Sums of squares for the gap of a qutrit chain with a matrix-product ground state

On an infinite chain with the states |0⟩, |1⟩, |2⟩, Ω has amplitudes ⋯A(s₁)A(s₂)⋯, where
A(0) = [[0,0,0], [0,1,0], [0,0,1]]
A(1) = [[0,0,1], [0,0,0], [0,0,0]]
A(2) = [[0,0,0], [1,0,0], [0,−1,0]]
In H = Σhᵢ, each h projects 3 adjacent sites on the kernel of their density matrix in Ω. Bound the bulk gap Δ.

All bounds are rounded outwards (lower ones down, upper ones up). The percentage width comes from the printed bounds, as does the percentage after “at least”, which is rounded down.

The entries of A(s₁)A(s₂)A(s₃) give the 3-site states that occur in Ω:
(1,1): −|122⟩
(1,2): −|102⟩ − |120⟩
(1,3): |100⟩
(2,1): |002⟩
(2,2): |000⟩ − |212⟩
(2,3): |021⟩ + |210⟩
(3,1): −|022⟩ − |202⟩
(3,2): −|002⟩ − |020⟩ − |200⟩
(3,3): |000⟩ − |221⟩
They span 9 of 27 dimensions. Products of length 3 span all 3×3 matrices and 5 sites have exactly 9 zero-energy states. So on any longer stretch those differ only by their end indices, and Ω is the infinite chain's only one. The range of h, split into the parts P that it does not mix, is the orthogonal complement, spanned by these orthogonal vectors (squared norms in brackets):
P₁: φ₁ = |001⟩ (1); φ₂ = |010⟩ (1); φ₃ = |011⟩ (1); φ₄ = |012⟩ (1); φ₅ = |101⟩ (1); φ₆ = |110⟩ (1); φ₇ = |111⟩ (1); φ₈ = |112⟩ (1); φ₉ = |121⟩ (1); φ₁₀ = |201⟩ (1); φ₁₁ = |211⟩ (1); φ₁₂ = |220⟩ (1); φ₁₃ = |222⟩ (1)
P₂: φ₁₄ = |000⟩ + |212⟩ + |221⟩ (3)
P₃: φ₁₅ = |020⟩ − |200⟩ (2)
P₄: φ₁₆ = |021⟩ − |210⟩ (2)
P₅: φ₁₇ = |022⟩ − |202⟩ (2)
P₆: φ₁₈ = |102⟩ − |120⟩ (2)

The transfer map E(X) = ΣA(s)XA(s)ᵀ is [[0,0,1], [1,1,0], [0,1,1]] on X₁₁,X₂₂,X₃₃, [[0,0], [−1,1]] on X₁₂,X₂₃ (likewise transposed) and 0 on X₁₃ (likewise transposed). From x⁴(x − 1)²(x³ − 2x² + x − 1) = 0 its top eigenvalue is λ = 1.755, with left eigenvector L = diag(1, 1.755, 1.325) and right R = diag(1, 1.325, 1.755). The next in modulus is 1, so the correlation length is 1.78.

Upper bound. Superpose, with phases zˣ = e^(ikx), the states in which site x has B in place of A, where B(0) = 2e₂₃, B(1) = 0, B(2) = −3e₃₃ in matrix units eᵢⱼ. A term of H feels only the copies with B under it, and each φ with N ≠ 0 contributes (from unrounded λ, L and R, here and below):
φ | N = ⟨φ|BAA + zABA + z²AAB⟩ | tr(N†LNR)/‖φ‖²
φ₁₂ | 3e₃₂ | 15.794
φ₁₃ | 3e₃₁ | 11.922
φ₁₄ | (2+2z−z²)e₂₃ | 9.2388 + 4.1061 cos k − 4.1061 cos 2k
φ₁₅ | −2e₂₂ + (3−z)e₃₃ | 16.273 − 6.9742 cos k
φ₁₇ | −2e₂₁ + (−3+z)e₃₂ | 12.284 − 5.2646 cos k
φ₁₈ | (3z−z²)e₁₃ | 8.7744 − 5.2646 cos k
The sum 74.29 − 13.40 cos k − 4.106 cos 2k, over λ³tr(LR) = 30.53, is the energy per site: 1.860 at k = 0. Copies 0,1,2,3 sites apart overlap by 3.35, 1.51, 0.860, 0.490, and the Fourier sum of all overlaps is the squared norm per site, 10.37. So Δ ≤ 0.180. The single mode Σₓe^(ikx)(Oₓ − ⟨O⟩)Ω with O = |2⟩⟨0| and k = 0 gives 0.574. Optimizing B on 1, 2, 3, 4 sites (18, 54, 162, 486 parameters, 2 s) gives Δ ≤ 0.179, 0.1678, 0.1648, 0.1643 at k = 0.

A short certificate, checked exactly, is M = 0.12{h₁,h₂} + 0.4{h₂,h₃} + 0.32{h₃,h₄} + 0.16{h₄,h₅} + 0.43{h₁,h₃} + 0.35{h₂,h₄} + 0.22{h₃,h₅} + 0.45{h₁,h₄} + 0.55{h₂,h₅} + {h₁,h₅} + ΣᵢΣ_P aᵢ(P) Pᵢ ≥ 0, where h = ΣP:
P | a₁, a₂, a₃, a₄, a₅ | 1 − Σa
P₁ | 0.05, 0.24, 0.3, 0.23, 0.1 | 0.08
P₂ | 0.15, 0.15, 0.35, 0.15, 0.12 | 0.08
P₃ | 0.05, 0.24, 0.35, 0.2, 0.08 | 0.08
P₄ | 0.08, 0.2, 0.4, 0.2, 0.04 | 0.08
P₅ | 0.08, 0.28, 0.35, 0.18, 0.03 | 0.08
P₆ | 0.35, 0.2, 0.2, 0.05, 0.12 | 0.08
The anticommutators have total weight 1 at each distance up to 4, as in H², and farther terms commute and have products ≥ 0. So the translates of M add up to at most H² − 0.08H, and Δ ≥ 0.08.

Lower bounds. Let εₘ be the least nonzero level of m consecutive terms with open ends. Terms more than 2 apart commute, so their products are ≥ 0, and ‖h‖ ≤ 1. Squaring the block and adding its translates, as Knabe did, then gives Δ ≥ (mεₘ − 2²)/(m − 2), which no length below makes positive. More flexibly, a semidefinite program makes Σᵢⱼhᵢhⱼ/(m − |i − j|) − γΣhᵢ/m + Y⊗1 − 1⊗Y ≥ 0 on the block, where Y acts on the excited states of m − 1 terms, within each class of strings that they connect. Over all translates Y cancels and only distant products are missing, so H² ≥ γH and Δ ≥ γ.
m | largest matrix | εₘ ≥ | unknowns in Y | γ | seconds
3 | 17 | 0.1305 | 110 | fails (≈ −0.18) | 0.2
4 | 40 | 0.1739 | 703 | 0.0860 | 2
5 | 115 | 0.1870 | 4789 | 0.1577 | 27
6 | 295 | 0.1781 | – | not run | 0.6

What mattered at m = 4. Each version of that inequality is limited by a worst block state (uncertified), whose products at distance 0, 1, … add up to about the best γ, in units of its energy. With Y = 0 it has 2, 34, 22, 42% of its energy on successive terms, whereas Y forces equal shares.
version | % of its energy in the leading parts of h | products by distance | γ
Y = 0 | P₄: 30, P₂: 28, P₆: 25, P₁: 11, the rest: 6 | 1.000, −0.473, −0.900, 0.032 | none
no products beyond distance 2 | P₄: 38, P₁: 25, P₂: 20, P₆: 14, the rest: 3 | 1.000, −0.265, −0.745 | none
full | P₄: 37, P₁: 25, P₂: 20, P₆: 17, the rest: 1 | 1.0000, −0.2413, −0.7324, 0.0597 | 0.0860
The best trial state puts 51, 11, 16, 1, 17, 4% of its energy in P₁, P₂, P₃, P₄, P₅, P₆.

So 0.1577 ≤ Δ ≤ 0.1643, a width of 4.0% of the upper bound. The level ε₆ exceeds Δ by at least 8.3%. A ring of 9 sites has gap 0.164 (uncertified).